Order of two Bloch levels at Y in an orthorhombic lattice with space group Pbcn

A particle in the infinite continuum has H = −∇² + V, with

V = −3 C₁ + 3 C₂ − 1.5 C₃
C₁ = cos x sin y sin z
C₂ = sin 2x sin y cos z
C₃ = sin 2y sin z

The coordinates are the phases bᵢ·r of the cell's reciprocal basis, so ∇² = ∂x² + 1.5∂y² + 2∂z², with energies in units of ħ²b₁²/2m. Reciprocal vectors G = (h, j, l) have integer entries, and |G|² = h² + 1.5j² + 2l².

At Bloch vector k = (0, 1/2, 0), sector A is even under (x, y, z) → (−x, −y, −z) and (x, −y, z + π). Sector B is even under (−x, −y, −z), and odd under (x, −y, z + π). Bound their lowest levels, E_A and E_B, and Δ = E_B − E_A.

Bounds are rounded outwards (lower ones down, upper ones up), and each term in a sum's upper bound is rounded up. Percentages, and bounds on Δ for this V, come from the printed numbers.

Term by term V ≥ −(3×1 + 3×1 + 1.5×1) = −7.5, and subdividing the cell proves V ≥ v = −4.24.

Sector A has symmetrized waves of kinetic energy 0.375, 1.375, 2.375, …, of which eleven are needed.

function | kinetic energy t | mean square
f₁ = cos(y/2) | 0.375 | 1/2
f₂ = sin(x + z) sin(y/2) | 3.375 | 1/4
f₃ = sin(x − z) sin(y/2) | 3.375 | 1/4
f₄ = sin(3y/2) sin z | 5.375 | 1/4
f₅ = sin(2x + z) sin(y/2) | 6.375 | 1/4
f₆ = sin(2x − z) sin(y/2) | 6.375 | 1/4
f₇ = sin(x + z) sin(3y/2) | 6.375 | 1/4
f₈ = sin(x − z) sin(3y/2) | 6.375 | 1/4
f₉ = sin(2x + z) sin(3y/2) | 9.375 | 1/4
f₁₀ = sin(2x − z) sin(3y/2) | 9.375 | 1/4
f₁₁ = sin(5y/2) sin z | 11.375 | 1/4

C₁f₁ = (1/4) f₂ − (1/4) f₃ + (1/4) f₇ − (1/4) f₈
C₂f₁ = (1/4) f₅ + (1/4) f₆ + (1/4) f₉ + (1/4) f₁₀
C₃f₁ = (1/2) f₄ + (1/2) f₁₁
Vf₁ = −0.75 f₂ + 0.75 f₃ − 0.75 f₄ + 0.75 f₅ + 0.75 f₆ − 0.75 f₇ + 0.75 f₈ + 0.75 f₉ + 0.75 f₁₀ − 0.75 f₁₁

So f₁ has energy θ = 0.375, and squared couplings (after normalization) w₂ = 0.75²/2 = 0.28125, w₃ = 0.75²/2 = 0.28125, w₄ = 0.75²/2 = 0.28125, w₅ = 0.75²/2 = 0.28125, w₆ = 0.75²/2 = 0.28125, w₇ = 0.75²/2 = 0.28125, w₈ = 0.75²/2 = 0.28125, w₉ = 0.75²/2 = 0.28125, w₁₀ = 0.75²/2 = 0.28125 and w₁₁ = 0.75²/2 = 0.28125. W = V − v is nonnegative with mean 4.24 in f₁, so Cauchy–Schwarz gives W ≥ |Wf₁⟩⟨Wf₁|/⟨f₁, Wf₁⟩ (Aronszajn). This rank-one term lifts the lowest level of −∇² + v from −3.865 to at least E, for any E between that and the next level, −2.865, at which Σ w/(t + v − E) ≤ 4.24²/(E + 3.865) − 4.24. At E = −2.87 the left side is 0.5625/2.005 + 0.28125/4.005 + 1.125/5.005 + 0.5625/8.005 + 0.28125/10.005 ≤ 0.281 + 0.071 + 0.225 + 0.071 + 0.029 = 0.677 and the right is at least 13.827, so E_A ≥ −2.87. V averages 0 in f₂, so f₁ + u f₂ has energy (0.375 − 0.75 u + 1.6875 u²)/(1 + 0.5 u²), and u = 0.24 gives E_A ≤ 0.29.

Sector B starts at t = 1.375, 2.375, 3.375, …, of which 15 are needed.

function | t | mean square
g₁ = sin x sin(y/2) | 1.375 | 1/4
g₂ = cos(x + z) cos(y/2) | 3.375 | 1/4
g₃ = cos(x − z) cos(y/2) | 3.375 | 1/4
g₄ = cos(2x + z) cos(y/2) | 6.375 | 1/4
g₅ = cos(2x − z) cos(y/2) | 6.375 | 1/4
g₆ = cos(x + z) cos(3y/2) | 6.375 | 1/4
g₇ = cos(x − z) cos(3y/2) | 6.375 | 1/4
g₈ = cos(2x + z) cos(3y/2) | 9.375 | 1/4
g₉ = cos(2x − z) cos(3y/2) | 9.375 | 1/4
g₁₀ = cos(3x + z) cos(y/2) | 11.375 | 1/4
g₁₁ = cos(3x − z) cos(y/2) | 11.375 | 1/4
g₁₂ = cos(x + z) cos(5y/2) | 12.375 | 1/4
g₁₃ = cos(x − z) cos(5y/2) | 12.375 | 1/4
g₁₄ = cos(3x + z) cos(3y/2) | 14.375 | 1/4
g₁₅ = cos(3x − z) cos(3y/2) | 14.375 | 1/4

C₁g₁ = −(1/8) g₄ + (1/8) g₅ + (1/8) g₈ − (1/8) g₉
C₂g₁ = (1/8) g₂ + (1/8) g₃ − (1/8) g₆ − (1/8) g₇ − (1/8) g₁₀ − (1/8) g₁₁ + (1/8) g₁₄ + (1/8) g₁₅
C₃g₁ = −(1/4) g₆ + (1/4) g₇ + (1/4) g₁₂ − (1/4) g₁₃
Vg₁ = 0.375 g₂ + 0.375 g₃ + 0.375 g₄ − 0.375 g₅ − 0.75 g₇ − 0.375 g₈ + 0.375 g₉ − 0.375 g₁₀ − 0.375 g₁₁ − 0.375 g₁₂ + 0.375 g₁₃ + 0.375 g₁₄ + 0.375 g₁₅

Here θ = 1.375, and w₂ = 0.375² = 0.140625, w₃ = 0.375² = 0.140625, w₄ = 0.375² = 0.140625, w₅ = 0.375² = 0.140625, w₇ = 0.75² = 0.5625, w₈ = 0.375² = 0.140625, w₉ = 0.375² = 0.140625, w₁₀ = 0.375² = 0.140625, w₁₁ = 0.375² = 0.140625, w₁₂ = 0.375² = 0.140625, w₁₃ = 0.375² = 0.140625, w₁₄ = 0.375² = 0.140625 and w₁₅ = 0.375² = 0.140625. Now W has mean 4.24, and E = −1.87 lies between −2.865 and −1.865. The sum is 0.28125/1.005 + 0.84375/4.005 + 0.28125/7.005 + 0.28125/9.005 + 0.28125/10.005 + 0.28125/12.005 ≤ 0.280 + 0.211 + 0.041 + 0.032 + 0.029 + 0.024 = 0.617, against 4.24²/0.995 − 4.24 ≥ 13.827, so E_B ≥ −1.87. V averages 0 in g₇, so g₁ + u g₇ has energy (1.375 − 1.5 u + 6.375 u²)/(1 + u²), and u = 0.15 gives E_B ≤ 1.27.

So far −2.16 ≤ Δ ≤ 4.14, which leaves the order open. Now let P project on a sector's n functions of least kinetic energy, listed above or not. Ritz's upper bound ignores the rest. Schur's lower bound keeps the couplings to them, but lowers V to −4.24 among them. Aronszajn's lowers W = V + 4.24 ≥ 0 to WP(PWP)⁻¹PW, and also bounds the second level, which Temple's inequality needs.

sector | n | Ritz (upper) | Schur | Aronszajn | Temple | (upper − best lower)/splitting | time
A | 1 | 0.38 | −2.87 | −2.87 | no bound | 291% | 4 ms
A | 3 | 0.38 | −1.37 | −1.18 | no bound | 140% | 4 ms
A | 8 | 0.18 | −0.66 | −0.49 | no bound | 60% | 5 ms
A | 21 | −0.128 | −0.194 | −0.189 | −1.131 | 5.5% | 7 ms
A | 51 | −0.1685 | −0.1734 | −0.1732 | −0.3077 | 0.42% | 15 ms
A | 120 | −0.172424 | −0.172471 | −0.172470 | −0.175022 | 0.0041% | 44 ms
A | 277 | −0.17246559 | −0.17246577 | −0.17246577 | −0.17248214 | 1.6×10⁻⁵% | 0.2 s
B | 1 | 1.38 | −1.87 | −1.87 | no bound | 291% | 5 ms
B | 4 | 1.25 | −0.26 | 0.00 | no bound | 112% | 5 ms
B | 11 | 1.09 | 0.85 | 0.87 | −2.01 | 20% | 6 ms
B | 30 | 0.970 | 0.932 | 0.934 | 0.508 | 3.2% | 10 ms
B | 68 | 0.9448 | 0.9430 | 0.9431 | 0.9008 | 0.15% | 23 ms
B | 152 | 0.943343 | 0.943328 | 0.943329 | 0.942709 | 0.0013% | 79 ms

Hence 1.11579459 ≤ Δ ≤ 1.11580877, and A is lower. Among all the levels at this k (uncertified), E_A is shared by bands 1 and 2 and E_B is shared by bands 5 and 6.

First-order perturbation theory gives Δ = 1. Second order gives 0.375 − 0.5625/3 − 0.28125/5 − 1.125/6 − 0.5625/9 − 0.28125/11 ≈ −0.1443 for A, which is provably too high, by about 2.5% of |Δ|. For B it gives 1.375 − 0.28125/2 − 0.84375/5 − 0.28125/8 − 0.28125/10 − 0.28125/11 − 0.28125/13 ≈ 0.9551, which is provably too high, by about 1.1% of |Δ|.

With λV in place of V, the two unrounded second-order sums predict Δ ≈ 1 + 0.09946 λ².

λ | predicted | certified Δ
−1 | 1.10 | [1.11, 1.12]
0.25 | 1.01 | [1.00, 1.01]
0.5 | 1.02 | [1.02, 1.03]
1 | 1.10 | [1.11, 1.12]
2 | 1.40 | [1.42, 1.43]
4 | 2.59 | [1.83, 1.84]